Ranking 4 shapes of H₇⁶⁺

Shape I: Sites 1–7 are fixed in the xy plane at (0,0), (0,2), (1,1), (3,1), (5,1), (6,0) and (6,2), with x in units of 1.1 and y in units of 1.1√3.
Shape II: Sites 1–7 are fixed in the xy plane at (0,1), (1,0), (1,2), (2,1), (3,2), (5,2) and (6,1), with x in units of 1.1 and y in units of 1.1√3.
Shape III: Sites 1–7 are fixed in the xy plane at (0,1), (1,0), (1,2), (3,2), (5,0), (5,2) and (6,1), with x in units of 1.1 and y in units of 1.1√3.
Shape IV: Sites 1–7 are fixed in the xy plane at (0,1), (0,3), (1,0), (1,2), (3,2), (4,1) and (5,2), with x in units of 1.1 and y in units of 1.1√3.
Each site holds a proton. An electron in ℝ³ has H = −½Δ − Σ Zᵢ/rᵢ in atomic units, Zᵢ being the 7 charges and rᵢ its distances to them. How do I, II, III and IV rank by the ground energy E, and by E + U with the nuclear repulsion U?

Bounds are rounded outwards (lower ones down, upper ones up). Differences and the percentage come from the printed bounds.

First, each one's point group, its repulsion, and the upper bound from an atomic orbital exp(−Zᵢrᵢ) on the best site:
I (D₂h): U = 6/2.2 + 6/√14.52 + 1/4.4 + 4/√33.88 + 2/6.6 + 2/√58.08 is in [5.7818, 5.7819]. Site 4 feels the potential 2/2.2 + 4/3.81 ≈ 1.96, and gives E ≤ −2.42.
II (Cs): U = 9/2.2 + 4/√14.52 + 3/4.4 + 4/√33.88 + 1/6.6 is in [6.6611, 6.6612]. Site 4 feels the potential 4/2.2 + 1/3.81 + 1/4.4 ≈ 2.31, and gives E ≤ −2.73.
III (C₂v): U = 6/2.2 + 4/√14.52 + 4/4.4 + 6/√33.88 + 1/6.6 is in [5.8684, 5.8685]. Site 4 feels the potential 2/2.2 + 2/3.81 + 2/4.4 ≈ 1.89, and gives E ≤ −2.35.
IV (Cs): U = 7/2.2 + 6/√14.52 + 3/4.4 + 5/√33.88 is in [6.2972, 6.2973]. Site 4 feels the potential 3/2.2 + 2/3.81 + 1/4.4 ≈ 2.12, and gives E ≤ −2.56.

By Lieb's monotonicity theorem, E can't fall if none of the 21 distances shrinks. No matching of equal nuclei does that for any two of I, II, III and IV.

Write E = −k²/2. Relative to −½Δ + k²/2, each k/rᵢ has the eigenvalue 1/n on the nth shell of Sturmians (hydrogen orbitals with exponent k) about its site. Raising these to 1/(N+1) past shell N can only strengthen the attraction, and dropping them only weaken it, so finite matrices enclose E (Birman–Schwinger). The table has these enclosures, and how many of the 6 pairs they order.
N | I | II | III | IV | by E | by E+U | time
2 | [−4.55, −1.34] | [−4.58, −1.65] | [−4.55, −1.32] | [−4.56, −1.47] | 0 | 0 | 0.2 s
4 | [−2.89, −2.00] | [−3.15, −2.42] | [−2.83, −1.95] | [−2.97, −2.23] | 0 | 0 | 0.2 s
6 | [−2.63, −2.37] | [−2.96, −2.75] | [−2.56, −2.33] | [−2.78, −2.61] | 3 | 4 | 0.3 s
9 | [−2.572, −2.527] | [−2.922, −2.892] | [−2.504, −2.464] | [−2.743, −2.715] | 6 | 6 | 1.9 s

With the best bounds above, the differences in E are IV − II in [0.149, 0.207], I − IV in [0.143, 0.216] and III − I in [0.023, 0.108]. So II < IV < I < III. The widest enclosure is 12% of the least difference between II and III, 0.388. Despite a smaller U, I binds the electron better than III. The differences in E + U are III − I in [0.109, 0.195], IV − III in [0.149, 0.218] and II − IV in [0.156, 0.215]. So I < III < IV < II.